Temple and Schur bounds for Ni₅ as a trigonal bipyramid without equatorial bonds

All 5 sites are Ni²⁺ (s = 1). H = Σ J Sᵢ·Sⱼ over 6 bonds (model values, cm⁻¹):
J = 10 on 1–4, 1–5, 2–4, 3–4, 3–5
J = 8 on 2–5
Bound E(S), the lowest energy of total spin S, and find the ground state's spin.

Bounds are rounded outwards (lower ones down, upper ones up), and the squared elements w and the terms of Schur's sum are rounded up. Errors and differences come from the printed numbers.

With S(…) summing spins, H is H₀ = 10 S(1,2,3)·S(4,5) plus V = −2 S₂·S₅. If S(1,3), S(1,2,3) and S(4,5) have spins a, b and c, H₀ has Kambe's levels ε = −5 b(b+1) − 5 c(c+1) + 5 S(S+1). Also −2 S₂·S₅ ≥ −2×1×1 = −2.

By Weyl, a sector's nth level is at least its nth ε − 2; ρ is this bound for n = 2. Its first Kambe state has ⟨H⟩ = η ≥ E, where each bond of V adds J × projection factors × the dot product of the groups it joins. V's squared elements w to other states follow from 6j symbols, and only nonzero ones are listed. Temple gives E ≥ η − Σw/(ρ − η) if η < ρ. The Schur complement gives E ≥ L if L < ρ and Σ w/(ε − 2 − L) ≤ η − L.

S = 1, 15 multiplets: (a, b, c) = (2, 3, 2) at ε = −80, (1, 2, 2) at −50, (2, 2, 2) at −50, (0, 1, 2) at −30, …
  η = −80 − 2×(1/3)×(1/2)×(−8) = −232/3, between −77.33334 and −77.33333, and ρ = −52.
  To (2, 2, 2) at −50: w = 2²×7/45 < 0.6223
  To (2, 2, 1) at −30: w = 2²×7/15 < 1.867
  Temple: E ≥ −77.33334 − 2.4893/25.33333 ≥ −77.4317.
  Schur: L = −77.399 works, as 0.6223/25.399 + 1.867/45.399 ≤ 0.02451 + 0.04113 = 0.06564 ≤ 0.06566.

S = 2, 15 multiplets: (a, b, c) = (2, 3, 2) at ε = −60, (2, 3, 1) at −40, (1, 2, 2) at −30, (2, 2, 2) at −30, …
  η = −60 − 2×(1/3)×(1/2)×(−6) = −58, and ρ = −42.
  To (2, 3, 1) at −40: w = 2²×2/9 < 0.8889
  To (2, 2, 2) at −30: w = 2²×2/5 = 1.6
  To (2, 2, 1) at −10: w = 2²×14/45 < 1.245
  Temple: E ≥ −58 − 3.7339/16 ≥ −58.2334.
  Schur: L = −58.1433 works, as 0.8889/16.1433 + 1.6/26.1433 + 1.245/46.1433 ≤ 0.05507 + 0.06121 + 0.02699 = 0.14327 ≤ 0.1433.

S = 0, 6 multiplets: (a, b, c) = (1, 2, 2) at ε = −60, (2, 2, 2) at −60, (0, 1, 1) at −20, (1, 1, 1) at −20, …
  η = −60 − 2×(1/2)×(1/2)×(−6) = −57. The lowest ε is degenerate, so Weyl's E ≥ −62 stands.

Diagonalization certifies −77.394938 ≤ E(1) ≤ −77.394937. Errors from that upper end, relative to η − E ≈ −77.33333 + 77.394937 = 0.061607, with Schur and Ritz keeping the lowest Kambe states exactly:
  Weyl: ≥ −82 (7475%)
  Temple: ≥ −77.4317 (60%)
  1 state: ≥ −77.399 (6.6%), ≤ −77.33333 (100%)
  3 states: ≥ −77.3971 (3.5%), ≤ −77.3554 (64%)
  8 states: ≥ −77.394942 (<0.01%), ≤ −77.39482 (0.19%)
With the true second level, about −49.28, in place of ρ, Temple's formula would give −77.33333 − 2.4893/28.05333 ≈ −77.4221, an error of 44%.

For other spins Weyl gives E(3) ≥ −32 from (2, 3, 2), E(4) ≥ 8 from (2, 3, 2), E(5) ≥ 58 from (2, 3, 2). So S = 1 is lowest, by between −62 + 77.394937 = 15.394937 and −58 + 77.394938 = 19.394938 cm⁻¹.